The monomer–dimer gas on the CdSO₄ net with two types of bond

The infinite CdSO₄ net has sites A and B in each cell (r₁,r₂,r₃). With a bare letter meaning cell 0, the bonds of type 1 are the translates of A–B and A–B(0,0,−1); those of type 2 are the translates of A–A(0,1,0) and B–B(1,0,0). Dimers cover bonds, no two sharing a site, with activity z on type 1 and 2z on type 2, where z = 1/4. Bound the pressure p = lim (ln Z)/N per site.

Bounds are rounded outwards (lower ones down, upper ones up). Gaps and percentages come from the printed numbers.

By Heilmann–Lieb the matching polynomial's roots are real, with squares x ≤ 4×5 = 20, as a path continues along bonds of total weight at most 5. So p is the mean of g(x) = ½ ln(1 + (1/4)x), whose derivatives alternate in sign. By Godsil, ⟨xᵏ⟩ counts closed walks of length 2k on the tree of self-avoiding paths, each outward step weighted by its activity over z.

From any site, the paths of 1, 2, … steps weigh 6, 26, 114, 498, 2178, and the closed walks of 2, 4, … steps 6, 6² + 2×5 + 2×2×4 = 62, 6³ + 2×6×26 + 2×5² + 2×2×4² + 114 = 756, then 10022 and 139836.
With two rings of 6 bonds per cell, of total weight 8, the mean first departs from that on the tree of all non-reversing paths at k = 6: 2020316 − 12×8/2 = 2020268.

For k = 0, 1, …, the moments mₖ = ⟨xᵏ⟩ begin 1, 6, 62, 756, 10022, 139836, 2020268, 29936360. The means of (20 − x)xᵏ begin 14, 58, 484, 5098, 60604, 776452.

A Gauss, Radau or Lobatto rule replaces the spectrum by a few weighted nodes with the same moments up to order K, fixing none, one or both ends of x's range as nodes. The others are the roots of a polynomial that is orthogonal under the weight which vanishes at those ends. The rule integrates a Hermite interpolant of g, whose remainder has one sign, so rules with a node at 0 give lower bounds and the others upper bounds.
K = 1: Lobatto gives (7/10) g(0) + (3/10) g(20), so p ≥ 0.268.
   Gauss gives g(6), so p ≤ 0.459.
K = 2: Radau gives (13/31) g(0) + (18/31) g(31/3), so p ≥ 0.370.
   Radau gives (98/111) g(29/7) + (13/111) g(20) ≈ 0.314 + 0.105, so p ≤ 0.419.
K = 3: Lobatto gives (853/2420) g(0) + 0.5963 g(242/29) + (173/3380) g(20) ≈ 0 + 0.3360 + 0.0459, so p ≥ 0.381.
   Gauss, from the roots of 13x² − 192x + 346, gives 0.6310 g((96 − √4718)/13) + 0.3690 g((96 + √4718)/13) ≈ 0.1332 + 0.2633, so p ≤ 0.397.
K = 4: Radau, from the roots of 173x² − 3315x + 12457, gives 0.26435 g(0) + 0.48564 g(5.1325) + 0.25001 g(14.029) ≈ 0 + 0.20046 + 0.18822, so p ≥ 0.3886.
   Radau, from the roots of 853x² − 10825x + 15357, gives 0.5589 g(1.627) + 0.41763 g(11.063) + 0.02351 g(20) ≈ 0.0954 + 0.2769 + 0.0211, so p ≤ 0.3934.
K = 5: Lobatto, from the roots of 5119x² − 87300x + 278561, gives 0.2359 g(0) + 0.4517 g(4.250) + 0.3013396 g(12.80416) + 0.011094 g(20) ≈ 0 + 0.163497 + 0.216261 + 0.009939, so p ≥ 0.3896.
   Gauss, from the roots of 3293x³ − 77610x² + 451417x − 386190, gives 0.4431 g(1.030) + 0.3795 g(7.647) + 0.1774 g(14.89) ≈ 0.0508 + 0.2028 + 0.1377, so p ≤ 0.3913.
K = 6: Radau, from the roots of 21455x³ − 599671x² + 4742650x − 9285839, gives 0.1927 g(0) + 0.375170 g(2.92905) + 0.30138 g(9.5523) + 0.13073 g(15.469) ≈ 0 + 0.10306 + 0.18388 + 0.10344, so p ≥ 0.39038.
   Radau, from the roots of 657025x³ − 14094207x² + 72419150x − 52016283, gives 0.40413 g(0.85481) + 0.36802 g(6.6323) + 0.22256 g(13.964) + 0.005290 g(20) ≈ 0.03914 + 0.17989 + 0.16715 + 0.00474, so p ≤ 0.39092.

Gaps are relative to the last row's midpoint, p ≈ 0.391, and some odd K are skipped.
K | p ≥ | p ≤ | gap/p
6 | 0.39038 | 0.39092 | 0.14%
7 | 0.39049 | 0.39069 | 0.051%
8 | 0.390580 | 0.390646 | 0.017%
10 | 0.3906037 | 0.3906122 | 0.0022%
12 | 0.3906067 | 0.3906080 | 0.00033%
14 | 0.39060718 | 0.39060734 | 4.1×10⁻⁵%
These rules and 14 exact moments took 0.7 s. The Mayer series begins 3/4 − 31/32 + 63/32 − 5011/1024 ≈ −3.144, with growing terms. Over a range of z, K = 8 gives:
z | p ≥ | p ≤
1/16 | 0.146292 | 0.146293
1/8 | 0.247292 | 0.247295
1/4 | 0.390580 | 0.390646
1/2 | 0.57629 | 0.57700
1 | 0.7990 | 0.8031
5/2 | 1.135 | 1.155

The covered share of the sites is ρ = ⟨zx/(1 + zx)⟩. Its derivatives in x alternate too, and the rules without the top node are Padé approximants. These are the first few.
ρ ≤ 6z/(1 + 6z) = 0.6000
ρ ≥ 18z/(3 + 31z) ≥ 0.4186
ρ ≤ (78z + 346z²)/(13 + 192z + 346z²) ≤ 0.4978
ρ ≥ (1038z + 9164z²)/(173 + 3315z + 12457z²) ≥ 0.4674
ρ ≤ (19758z + 261494z² + 386190z³)/(3293 + 77610z + 451417z² + 386190z³) ≤ 0.4798
K = 14 gives 0.4762698 ≤ ρ ≤ 0.4762719. The Bethe approximation, which ignores rings, gives p ≈ 0.3906054, and that lies 0.00046% of p below the lower bound.